Two electrons in an elliptic quantum dot in a magnetic field

Two electrons in a trap with frequencies 1 and 1.8, and a magnetic field of cyclotron frequency 1, have the relative Hamiltonian H = p² + ¼[1.25x² + 3.49y²] − 0.5L + λ/r on ℝ², in oscillator units, with λ = 4 and L the angular momentum. E₁ ≤ E₂ ≤ … are its triplet levels that are odd under inversion.

Bounds, including ρ, are rounded outwards (lower ones down, upper ones up), and the starting bound on E₇ is lowered by a further 0.001. Gaps come from the printed numbers.

At λ = 0 the modes have frequencies ½[√(2.8² + 1²) ∓ √(0.8² + 1²)], so the levels 0.8463(i + ½) + 2.1269(j + ½), with i + j odd, begin with 2.3329 at (1, 0), 3.6135 at (0, 1), 4.0255 at (3, 0), 5.3061 at (2, 1), 5.7181 at (5, 0), 6.5867 at (1, 2) and 6.9987 at (4, 1). The tangent 4/r ≥ 6/2.27 − 2r²/2.27³ takes 0.6839 off each squared trap frequency, leaving modes 0.4704 and 1.9107. So E₁ ≥ 4.304 from 2.6432 + 1.5 × 0.4704 + 0.5 × 1.9107 and E₂ ≥ 5.244 from 2.6432 + 3.5 × 0.4704 + 0.5 × 1.9107.

Trial functions are rᵏ exp(ilθ) exp(−0.35r²), with θ the angle from the x axis and |l| ≤ k ≤ D. H sends rᵏ to (l² − k²)rᵏ⁻² + λrᵏ⁻¹ + (1.4k + 1.4 − 0.5l)rᵏ + (0.3825 − 0.56 cos²θ)rᵏ⁺², and between l = −1, 1 and 3, cos²θ has diagonal 1/2, 1/2, 1/2 and couplings 1/4 and 1/4.

Levels rise with λ, and if Eₙ₊₁ ≥ ρ, a state with mean η < ρ and variance σ² proves Eₙ ≥ η − σ²/(ρ − η). So start from E₇ ≥ 6.997, and raise λ while the Ritz value of E₆ (D = 28) stays under that.
λ | Ritz values just below η | η − σ²/(ρ − η) | from here on
0.6 | 4.07, 4.33, 5.64, 5.96 | 6.9483 − (7.3×10⁻¹³)/(6.997 − 6.9483) | E₆ ≥ 6.948
2.8 | 4.06, 5.36, 5.59, 6.74 | 6.8580 − (2.0×10⁻¹⁰)/(6.948 − 6.8580) | E₅ ≥ 6.857
3 | 4.17, 5.45, 5.72 | 6.8303 − (7.2×10⁻¹¹)/(6.857 − 6.8303) | E₄ ≥ 6.83

At λ = 4, take ρ = 6.83. On the lowest three Ritz vectors, each negative eigenvalue μ of H − ρ against (H − ρ)² gives one of Lehmann's lower bounds ρ + 1/μ, from E₃ down. E₁'s gap is relative to its Coulomb shift 2.35.
D | functions | E₃ | E₂ | E₁ | σ² for E₁ | gap | time
4 | 12 | [6.13, 6.49] | [4.89, 6.27] | [3.97, 4.75] | 0.16 | 33% | 9 ms
6 | 24 | [6.285, 6.334] | [5.62, 6.02] | [4.670, 4.693] | 0.033 | 0.98% | 10 ms
8 | 40 | [6.305, 6.323] | [5.831, 5.929] | [4.6829, 4.6855] | 0.0050 | 0.11% | 20 ms
12 | 84 | [6.31937, 6.32022] | [5.9073, 5.9098] | [4.684646, 4.684671] | 5.1×10⁻⁵ | 0.0011% | 40 ms
16 | 144 | [6.320148, 6.320161] | [5.909489, 5.909515] | [4.68466538, 4.68466553] | 3.0×10⁻⁷ | 6.4×10⁻⁶% | 70 ms
24 | 312 | [6.320159915, 6.320159916] | [5.909513090, 5.909513091] | [4.684665499, 4.684665500] | 4.6×10⁻¹² | 4.3×10⁻⁸% | 0.22 s
For E₁ alone, ρ = 5.244 would have served too. E₁'s trial state has weights 0.0041, 0.1221, 0.6739, 0.1764, 0.0215, 0.0019, 0.0001 in l = −3, −1, 1, 3, 5, 7, 9, and under 0.0001 in each other l.